Quantum Max Cut on a graph with 9 vertices and 14 edges

On 9 qubits, hᵢⱼ = (1 − SWAPᵢⱼ)/2 projects on a singlet. Bound the top eigenvalue λ of Σ hᵢⱼ over the 14 edges 1–2, 1–9, 2–3, 3–4, 3–5, 3–8, 4–5, 4–8, 4–9, 5–6, 5–9, 6–7, 7–8, 8–9.

Bounds are rounded outwards (lower ones down, upper ones up). Percentages come from the printed bounds, and the share of λ that the matching achieves is rounded down.

Any state's score bounds λ from below. A maximum cut, {1,3,6,8,9} | {2,4,5,7}, misses 1–9, 3–8, 4–5, 8–9, and scores 10/2 as a product state. Singlets on the matching 1–9, 3–8, 4–5, 6–7 leave 1/4 on the other edges, and score 4 + 10/4 = 6.5.

From above, a star of d edges has Σh ≤ (d+1)/2, so the positive parts of 2⟨h⟩ − 1 form a fractional matching. Its dual, yᵢ + yⱼ ≥ 1 with y = 1/2 on every vertex, gives λ ≤ (14 + 4.5)/2 = 9.25.

Squares of Hermitian operators are nonnegative, and expand by h² = h and {hᵢⱼ, hᵢₖ} = (hᵢⱼ + hᵢₖ − hⱼₖ)/2. Images are under the 8 symmetries generated by (5 8)(6 7), (1 2)(3 9) and (1 6)(2 7)(3 8)(5 9).
  (3 − 2(h₁₂ + h₁₉))² = 9 − 6(h₁₂ + h₁₉) − 2h₂₉, weight 3, 4 images
  (5 − 2(h₁₉ + h₅₉ + h₈₉) − 3h₄₉)² = 25 − 9(h₁₉ + h₅₉ + h₈₉) − 12h₄₉ − 3(h₁₄ + h₄₅ + h₄₈) − 2(h₁₅ + h₁₈ + h₅₈), weight 2, 4 images
The weighted sum is ≥ 0, with constant 4×3×9 + 4×2×25 = 308. Dropping non-edges, each coefficient of −h should reach 36:
  1–2, 6–7: 2×3×6 = 36
  1–9, 2–3, 5–6, 7–8: 3×6 + 2×9 = 36
  3–4, 4–5, 4–8, 4–9: 2×12 + 2×2×3 = 36
  3–5, 3–8, 5–9, 8–9: 2×2×9 = 36
So λ ≤ 308/36 < 8.5556.

Diagonalization certifies 7.2148 ≤ λ ≤ 7.2149. Measured from the lower end, the stars are 28% off and these squares 19%. At level k of a hierarchy, a semidefinite program finds the best sum of squares of degree-k polynomials in Paulis or swaps:
  Pauli level 1 (9 moments): λ ≤ 9.6177, 33% off
  swap level 1 (73 moments, 0.2 s): λ ≤ 7.7267, 7.1% off
  Pauli level 2 (73 moments): λ ≤ 7.4885, 3.8% off
  swap level 1 plus products of two edges (187 moments, 0.2 s): λ ≤ 7.2358, 0.29% off

Uncertified ⟨h⟩ at swap level 1 (in brackets, one of several top eigenstates, symmetrized), for one edge of each symmetry class: 0.66 (0.64) on 1–2, 0.66 (0.62) on 1–9, 0.46 (0.45) on 3–4, 0.48 (0.42) on 3–5. The relaxation puts 12.186 on the 36 pairs within {1…9}, where a total spin ≥ 1/2 allows (9 − 1)(9 + 3)/8 = 12. That constraint alone gives 7.6998, closing 5% of the gap.

Total spin 9/2 scores 0. For each lower total spin S, the top eigenvalue, and its bound from swap level 1 with ⟨hS²⟩ = S(S+1)⟨h⟩ imposed:
  S = 7/2, irrep [8,1], dimension 9 − 1 = 8: x/2 ≈ 3.096, where x² − 7x + 5 = 0; bound 3.097
  S = 5/2, irrep [7,2], dimension 36 − 9 = 27: x/2 ≈ 5.297, where x³ − 19x² + 100x − 116 = 0; bound 5.424
  S = 3/2, irrep [6,3], dimension 84 − 36 = 48: 6.654; bound 6.919
  S = 1/2, irrep [5,4], dimension 126 − 84 = 42: 7.215; bound 7.642
Only S = 1/2 has a bound reaching λ.

By the printed squares alone, the matching achieves 6.5/8.5556 ≥ 75.9% of λ.